The mean radius and kinetic energy of a muon around an exponentially smeared nucleus, for l = 0

One particle moves in the 3D continuum with H = −½∇² + V, where V = −1/r + (1/r + 5) exp(−10r). Its lowest state with angular momentum l = 0 is ψ, with energy E₀. Enclose the mean radius ⟨r⟩ and the kinetic energy ⟨T⟩, using trial functions that are exp(−κr) times a polynomial of n terms. Bounds are rounded outwards. Widths are taken from the printed bounds; other table entries, intermediate steps and diagnostics use unrounded values.

The bound τ is rounded up, except where it multiplies another number. The table's energies E and the margin after “within” are rounded up too.

The exponential terms are positive, so V ≥ −1/r, and the second l = 0 level is at least that Coulomb problem's, β = −1/8.

Take the radial trial function φ = g = exp(−2r/3). Averages over the density g²r² are [rᵏ exp(−μr)] = (32/27)(k + 2)!/(4/3 + μ)^(k + 3). Hφ = hg, with h = −1/(3r) − 2/9 + (1/r + 5) exp(−10r). So E = [h] = −2/9 − 2/9 + 8/867 + 40/4913 = −18884/44217 ≈ −0.42708, and [h²] ≈ 0.226421, which before rounding leaves the variance σ² ≈ 0.044027. By Temple and Eckart, φ's angle to ψ has tan θ ≤ τ = σ/(β − E) = 0.20983/0.30208 ≈ 0.69462.

A small angle alone does not bound an unbounded A. But expanding ⟨ψ|A|φ⟩ about either state shows that their means differ by at most τ(Δ + Δ_ψ), where Δ and Δ_ψ are the standard deviations of A in φ and ψ. For A = r, φ has ⟨A⟩ = 9/4 = 2.25 and ⟨A²⟩ = 27/4, so Δ = 1.299. The gap limits ψ's spread: Aψ's excited part has the energy ½⟨A′²⟩, so Δ_ψ² ≤ ⟨A′²⟩/(2(β − E)) ≤ 1.287². So ⟨A⟩ ≤ 2.250 + 0.6946×(1.299 + 1.287) ≈ 4.05. From below, A ≥ 0 is enough (Weinhold): ⟨A⟩ ≥ ⟨ψ|A|φ⟩²/2.250 ≥ (2.250 − 0.6946×1.299)²/(2.250(1 + τ²)) ≈ 0.5444.

Take A = T. For l = 0, the kinetic energy T obeys T/2 − 1/r ≥ −1, so T ≤ 2(H + 1). The error δ = φ − ψ cos θ has ‖δ‖² ≤ τ²/(1 + τ²) = 0.32546 and, by Temple, ⟨δ|H − E₀|δ⟩ = E − E₀ ≤ σ²/(β − E) = 0.146. So ⟨δ|T|δ⟩ ≤ 2(0.146 + 0.325×0.5729) ≈ 0.665. In φ, ⟨A⟩ = 2/9 ≈ 0.2222, and since √⟨A⟩ is a norm, cos θ √⟨A⟩ in ψ is within 0.816 of 0.4714. That gives [0.00, 2.46].

Each row takes the round κ with the least τ, in a range set by a numerical estimate of ⟨r⟩, with round coefficients up to n = 2 and Ritz vectors beyond, all evaluated in exact rationals. The times leave out the search:
n | κ | ms | E | σ | τ | ⟨r⟩ in φ | in ψ | ⟨T⟩ in φ | in ψ
1 | 2/3 | 0.4 | −0.427075 | 0.210 | 0.695 | 2.250 | [0.54, 4.05] | 0.2222 | [0.00, 2.46]
2 | 4/3 | 0.9 | −0.455811 | 0.131 | 0.397 | 1.552 | [0.84, 2.37] | 0.4163 | [0.02, 1.53]
3 | no smaller τ found | – | – | – | – | – | – | – | –
4 | 5/3 | 3 | −0.458784 | 0.0313 | 0.0939 | 1.613 | [1.43, 1.82] | 0.4065 | [0.263, 0.585]
6 | 7/4 | 5 | −0.459107 | 0.00880 | 0.0264 | 1.631 | [1.58, 1.69] | 0.4023 | [0.359, 0.449]
8 | 5/3 | 10 | −0.459115 | 0.00712 | 0.0214 | 1.632 | [1.592, 1.678] | 0.4022 | [0.367, 0.439]
12 | 6/5 | 18 | −0.459115 | 0.00702 | 0.0211 | 1.632 | [1.592, 1.677] | 0.4022 | [0.367, 0.439]

The last intervals are 5.2% and 18% of their middles wide. Finite differences (uncertified) give ⟨r⟩ = 1.632 and ⟨T⟩ = 0.4022, and the rest of the spectrum from −0.12, so β keeps 99% of the gap. The worked φ's true tan θ is 0.29, against 0.70. For ⟨r⟩, the true Δ_ψ is 0.918, against the last row's bound of 1.23.